The lowest level of charges 4 and 3 in a plane at R = 0.27, by local energies

In atomic units and in the 2D continuum, one electron has h = −∇²/2 − 4/r₁ − 3/r₂, with the two centres fixed 0.27 apart. Bound its lowest energy E.

Final and intermediate bounds are rounded outwards (lower ones down, upper ones up), with their coefficients and those of P rounded in the safe direction. Gaps come from the printed bounds.

1. The united atom. Giving the centres 4/7 and 3/7 of the kinetic energy makes h an average of two atoms of charge 7, whose lowest level here has n = 1/2: E ≥ −7²/(1/2) = −98.

2. Separation. Put ξ = (r₁ + r₂)/0.27, η = (r₂ − r₁)/0.27, x = (1 − η)/2 and ψ = (ξ + c)^σ·e^(βη − pξ)P(x), with σ = 1.89/(2p) − 1/2. Then hψ/ψ + 2p²/0.27² = (GP/P − f)/(2r₁r₂), where y = 1/(ξ + c),
f = σ[2pc + σ − 2(p(c² − 1) + c(σ − 1/2))y + (σ − 1)(c² − 1)y²] and GP = x(1 − x)(4(p² − β²)P + 4βP′ − P″) + (1 − 2x)((β − 0.27)P − (1/2)P′).
By Barta's inequality, P > 0 and GP ≥ P·max f prove that h is at least −2p²/R², with R the distance between the centres. P comes from the power series, and a polynomial is nonnegative on [0, 1] if its coefficients' running sums are.
At p = 1.45, σ = 1.89/2.9 − 1/2 ≈ 0.15172, and c = 1 gives f ≤ 0.464 + 0.106y ≤ 0.517 for 0 < y ≤ 1/2.
With β = 0.4, P = 1 − 0.8x + 1.9x² has GP − 0.517P = 0.013 + 0.0396x + 0.4467x² + 14.405x³ − 14.763x⁴, with running sums 0.013, 0.0526, 0.4993, 14.9043, 0.1413.
So E ≥ −2·1.45²/0.27² = −42050/729 ≥ −57.682.
At p = 1.34, σ = 1.89/2.68 − 1/2 ≈ 0.20522, and c = 1 gives f ≤ 0.593 + 0.121y ≤ 0.654 for 0 < y ≤ 1/2.
With β = 0.5, P = 1 − 0.85x + 1.17x² − 0.07x³ + 0.45x⁴ has GP − 0.654P = 0.001 + 0.0228x + 0.04248x² − 0.050072x³ + 3.395224x⁴ − 0.592152x⁵ − 2.78208x⁶, with running sums 0.001, 0.0238, 0.06628, 0.016208, 3.411432, 2.81928, 0.0372.
So E ≥ −2·1.34²/0.27² = −35912/729 ≥ −49.263.
At p = 1.318, σ = 1.89/2.636 − 1/2 ≈ 0.21700, and c = 1.09 gives f ≤ 0.6706 + 0.0263y − 0.0319y² ≤ 0.6761 for 0 < y ≤ 1/2.09.
With β = 0.5, P = 1 − 0.893x + 1.069x² − 0.132x³ + 0.356x⁴ + 0.093x⁵ has GP − 0.6761P = 0.0004 + 0.0008633x + 0.001396172x² − 0.001905648x³ + 0.001264704x⁴ + 3.104618748x⁵ − 2.537234448x⁶ − 0.553210128x⁷, with running sums 0.0004, 0.0012633, 0.002659472, 0.000753824, 0.002018528, 3.106637276, 0.569402828, 0.0161927.
So E ≥ −2·1.318²/0.27² ≥ −47.658.
At p = 1.307, σ = 1.89/2.614 − 1/2 ≈ 0.22303, and c = 1.09 gives f ≤ 0.6853 + 0.0251y − 0.0325y² ≤ 0.6902 for 0 < y ≤ 1/2.09.
With β = 0.5, P = 1 − 0.9204x + 1.0117x² − 0.1746x³ + 0.3013x⁴ + 0.0578x⁵ + 0.0674x⁶ has GP − 0.6902P = 0.00026408x + 0.0000141416x² + 0.0009004916x³ + 0.0002745852x⁴ − 0.0008747636x⁵ + 1.179259994x⁶ − 0.7838072384x⁷ − 0.3931439304x⁸, with running sums 0, 0.00026408, 0.0002782216, 0.0011787132, 0.0014532984, 0.0005785348, 1.1798385288, 0.3960312904, 0.00288736.
So E ≥ −2·1.307²/0.27² ≥ −46.866.

3. The reverse inequality. If GP ≤ fP everywhere, ψ is a trial state with energy at most −2p²/0.27². With c = 1.09, p = 1.29 gives f ≥ 0.70808 + 0.02272y − 0.03358y² ≥ 0.7080.
With β = 0.5, P = 1 − 0.956x + 0.9285x² − 0.2304x³ + 0.2266x⁴ + 0.0118x⁵ + 0.0326x⁶ + 0.0046x⁷ has GP − 0.7080P = −0.000132x + 0.0000186x² + 0.000107x³ − 0.00223276x⁴ − 0.0005016x⁵ + 0.00149448x⁶ − 0.00094168x⁷ − 0.2248952x⁸ − 0.02601944x⁹, with running sums 0, −0.000132, −0.0001134, −0.0000064, −0.00223916, −0.00274076, −0.00124628, −0.00218796, −0.22708316, −0.2531026.
So E ≤ −2·1.29²/0.27² = −3698/81 ≤ −45.654.

Result: −46.866 ≤ E ≤ −45.654. Relative to the trial state's total binding, 45.654, the gaps are 115% (united atom), 26.3% (P of degree 2), 7.9% (P of degree 4), 4.4% (P of degree 5) and 2.7% (P of degree 6). Numerical separation gives −46.478 (uncertified), 0.388 above the lower bound and 0.824 below the upper. At p = 1.307, the best functions of ξ and η would have max f ≈ 0.68983 and min GP/P ≈ 0.70207 (uncertified), where the proof has 0.6902 for both.
With the centres' own energy 12/0.27, the total lies between −2.422 and −1.209, at least 29.578 above the separated limit −32.

Second case. One electron has h = −∇²/2 − 4/r₁ − 3/r₂, with the two centres fixed 0.4 apart.

1. The united atom. As in the last case.

2. Separation. Put ξ = (r₁ + r₂)/0.4, η = (r₂ − r₁)/0.4, x = (1 − η)/2 and ψ = (ξ + c)^σ·e^(βη − pξ)P(x), with σ = 2.8/(2p) − 1/2. Then hψ/ψ + 2p²/0.4² = (GP/P − f)/(2r₁r₂), where y = 1/(ξ + c),
f = σ[2pc + σ − 2(p(c² − 1) + c(σ − 1/2))y + (σ − 1)(c² − 1)y²] and GP = x(1 − x)(4(p² − β²)P + 4βP′ − P″) + (1 − 2x)((β − 0.4)P − (1/2)P′).
At p = 2.3, σ = 2.8/4.6 − 1/2 ≈ 0.10870, and c = 1 gives f ≤ 0.52 + 0.09y ≤ 0.57 for 0 < y ≤ 1/2.
With β = 0.6, P = 1 − 0.8x + 5.6x² has GP − 0.57P = 0.03 + 0.096x + 13.952x² + 97.088x³ − 110.432x⁴, with running sums 0.03, 0.126, 14.078, 111.166, 0.734.
So E ≥ −2·2.3²/0.4² = −66.125.
At p = 2.1, σ = 2.8/4.2 − 1/2 ≈ 0.16667, and c = 1 gives f ≤ 0.73 + 0.12y ≤ 0.79 for 0 < y ≤ 1/2.
With β = 1, P = 1 − 0.4x + 3.5x² + 3.2x³ + 6.2x⁴ has GP − 0.79P = 0.01 + 0.016x + 0.319x² + 0.788x³ + 150.89x⁴ − 65.72x⁵ − 84.568x⁶, with running sums 0.01, 0.026, 0.345, 1.133, 152.023, 86.303, 1.735.
So E ≥ −2·2.1²/0.4² = −55.125.
At p = 1.9, σ = 2.8/3.8 − 1/2 ≈ 0.23684, and c = 1 gives f ≤ 0.957 + 0.125y ≤ 1.020 for 0 < y ≤ 1/2.
With β = 1, P = 1 − 0.9x + 1.7x² + 0.6x³ + 1.7x⁴ + 1.5x⁵ has GP − 1.020P = 0.03 + 0.018x + 0.03x² + 0.052x³ + 0.532x⁴ + 49.114x⁵ − 33.888x⁶ − 15.66x⁷, with running sums 0.03, 0.048, 0.078, 0.13, 0.662, 49.776, 15.888, 0.228.
So E ≥ −2·1.9²/0.4² = −45.125.
At p = 1.84, σ = 2.8/3.68 − 1/2 ≈ 0.26087, and c = 1 gives f ≤ 1.029 + 0.125y ≤ 1.092 for 0 < y ≤ 1/2.
With β = 1, P = 1 − 0.99x + 1.29x² + 0.13x³ + 0.89x⁴ + 0.68x⁵ + 0.67x⁶ has GP − 1.092P = 0.003 + 0.00948x + 0.028944x² + 0.094712x³ − 0.043064x⁴ + 0.099664x⁵ + 23.450456x⁶ − 16.979424x⁷ − 6.393408x⁸, with running sums 0.003, 0.01248, 0.041424, 0.136136, 0.093072, 0.192736, 23.643192, 6.663768, 0.27036.
So E ≥ −2·1.84²/0.4² = −42.32.

3. The reverse inequality. If GP ≤ fP everywhere, ψ is a trial state with energy at most −2p²/0.4². With c = 1, p = 1.76 gives f ≥ 1.1272 + 0.1208y ≥ 1.127.
With β = 2, P = 1 + 0.95x + 0.73x² + 0.6x³ + 0.49x⁴ + 0.36x⁵ + 0.2x⁶ + 0.04x⁷ has GP − 1.127P = −0.002 − 0.00025x − 0.01423x² + 0.001912x³ − 0.198982x⁴ + 0.119336x⁵ − 0.008152x⁶ − 5.443544x⁷ − 1.790464x⁸ + 0.144384x⁹, with running sums −0.002, −0.00225, −0.01648, −0.014568, −0.21355, −0.094214, −0.102366, −5.54591, −7.336374, −7.19199.
So E ≤ −2·1.76²/0.4² = −38.72.

Result: −42.32 ≤ E ≤ −38.72. Relative to the trial state's total binding, 38.72, the gaps are 153% (united atom), 70.8% (P of degree 2), 42.4% (P of degree 4), 16.5% (P of degree 5) and 9.3% (P of degree 6). Numerical separation gives −40.559 (uncertified). At p = 1.84, the best functions of ξ and η would have max f ≈ 1.0869 and min GP/P ≈ 1.1736 (uncertified), where the proof has 1.092 for both.
With the centres' own energy 12/0.4, the total lies between −12.32 and −8.72, at least 19.68 above the separated limit −32.